Two spin-½ fermions on a ring with a barrier

Two spin-½ fermions (ħ = m = 1) move in the continuum on a ring of circumference 16, with −8 ≤ x ≤ 8, in the potential v(x) = 0.2χ[−0.5, 0.5], where χ is 1 on its interval and 0 elsewhere. They have the Gaussian repulsion w(r) = 4 exp(−r²) along the chord r = (16/π)|sin(πΔx/16)|. E is the lowest singlet without flux. What does a flux Φ of half a quantum do?

Bounds, including those on one-particle levels, are rounded outwards (lower ones down, upper ones up). Gaps come from the printed numbers.

The lowest one-particle levels are:
Φ | orbital | free wavenumber | energy to first order in v | certified at least
0 | 1 | 0 | 0 + 0.0125 | 0.0082
0 | 2, 3 | ±(1/8)π | 0.0771 + 0.0125 ± 0.0122 | 0.0774, 0.1002
0 | 4, 5 | ±(1/4)π | 0.3084 + 0.0125 ± 0.0113 | 0.3096, 0.3327
½ | 1, 2 | ±(1/16)π | 0.0193 + 0.0125 ± 0.0124 | 0.0193, 0.0386
Dropping w gives E ≥ 2 × 0.0082 = 0.0164.

A preliminary trial state gives E ≤ 0.07. Bazley's inequality w ≥ P[P(w + c)⁻¹P]⁻¹P − c holds for any projection P and shift c > 0. If P keeps the orbital products with energy under the cutoff 0.07 + c, all others stay at or above 0.07, and a finite matrix gives the bound. For the orbitals (1,1) alone, ⟨w⟩ ≈ 0.492 would become 1/14.26 − 0.05 ≈ 0.020 at c = 0.05. The cutoff 0.12 keeps (1,1), (1,2) and (1,3), where 1/(w + 0.05) ≈ [[14.257, 0, −1.871], [0, 9.879, 0], [−1.871, 0, 10.947]]. From unrounded entries and orbital energies, H becomes [[0.03831, 0, 0.01226], [0, 0.13691, 0], [0.01226, 0, 0.15192]], which gives 0.037. The best trial state's main configurations in the first eight orbitals have these uncertified weights.
orbitals | energy | in that matrix's lowest state | in the best trial state
(1,1) | 2 × 0.0082 = 0.0164 | 0.9887 | 0.7123
(2,2) | 2 × 0.0774 = 0.1548 | left out | 0.1664
(3,3) | 2 × 0.1002 = 0.2004 | left out | 0.0733
(1,3) | 0.0082 + 0.1002 = 0.1084 | 0.0113 | 0.0423
(4,4) | 2 × 0.3096 = 0.6192 | left out | 0.0026
(5,5) | 2 × 0.3327 = 0.6654 | left out | 0.0022
(2,4) | 0.0774 + 0.3096 = 0.3870 | left out | 0.0004
all others | – | under 0.0005 | 0.0005

Rayleigh–Ritz gives upper bounds, and gaps are relative to w's effect, 0.0501.
c | cutoff | states | lower | upper | gap | time
0.05 | 0.12 | 3 | 0.03 | 0.45 | 838% | 30 ms
0.3 | 0.37 | 8 | 0.0624 | 0.0708 | 17% | 30 ms
1 | 1.07 | 25 | 0.06618 | 0.06706 | 1.8% | 30 ms
3 | 3.07 | 65 | 0.066469 | 0.066538 | 0.14% | 30 ms
10 | 10.07 | 219 | 0.0665027 | 0.0665077 | 0.010% | 70 ms
At the fixed cutoff 3.07, c = 0.15 gives 0.066245, c = 1.5 gives 0.066435, c = 3 gives 0.066469 and c = 3.3 gives only the omitted states' 3.07 − 3.3 = −0.23. Altogether 0.0665027 ≤ E ≤ 0.0665077.

The same method encloses the other states.
state | bound without w | main orbitals and weight | lower | upper | minus E
lowest triplet at Φ = 0 | 0.0856 | (1,2), 99% | 0.0938958 | 0.0938969 | [0.0273881, 0.0273942]
lowest singlet at Φ = ½ | 0.0386 | (1,1), 45% | 0.0935073 | 0.0935118 | [0.0269996, 0.0270091]
lowest triplet at Φ = ½ | 0.0579 | (1,2), 99% | 0.0669314 | 0.0669328 | [0.0004237, 0.0004301]
The flux raises the ground state by between 0.0004237 and 0.0004301. The ground state is a singlet at Φ = 0 and a triplet at Φ = ½.

Other repulsions give:
w | ground state at Φ = 0 | at Φ = ½ | shift
0.4 exp(−r²) | singlet [0.04385, 0.04386] | triplet [0.05962, 0.05963] | [0.01576, 0.01578]
exp(−r²) | singlet [0.05557, 0.05558] | triplet [0.06154, 0.06155] | [0.00596, 0.00598]
2 exp(−r²) | singlet [0.06191, 0.06192] | triplet [0.06390, 0.06391] | [0.00198, 0.00200]
6 exp(−r²) | singlet [0.06875, 0.06876] | triplet [0.06888, 0.06889] | [0.00012, 0.00014]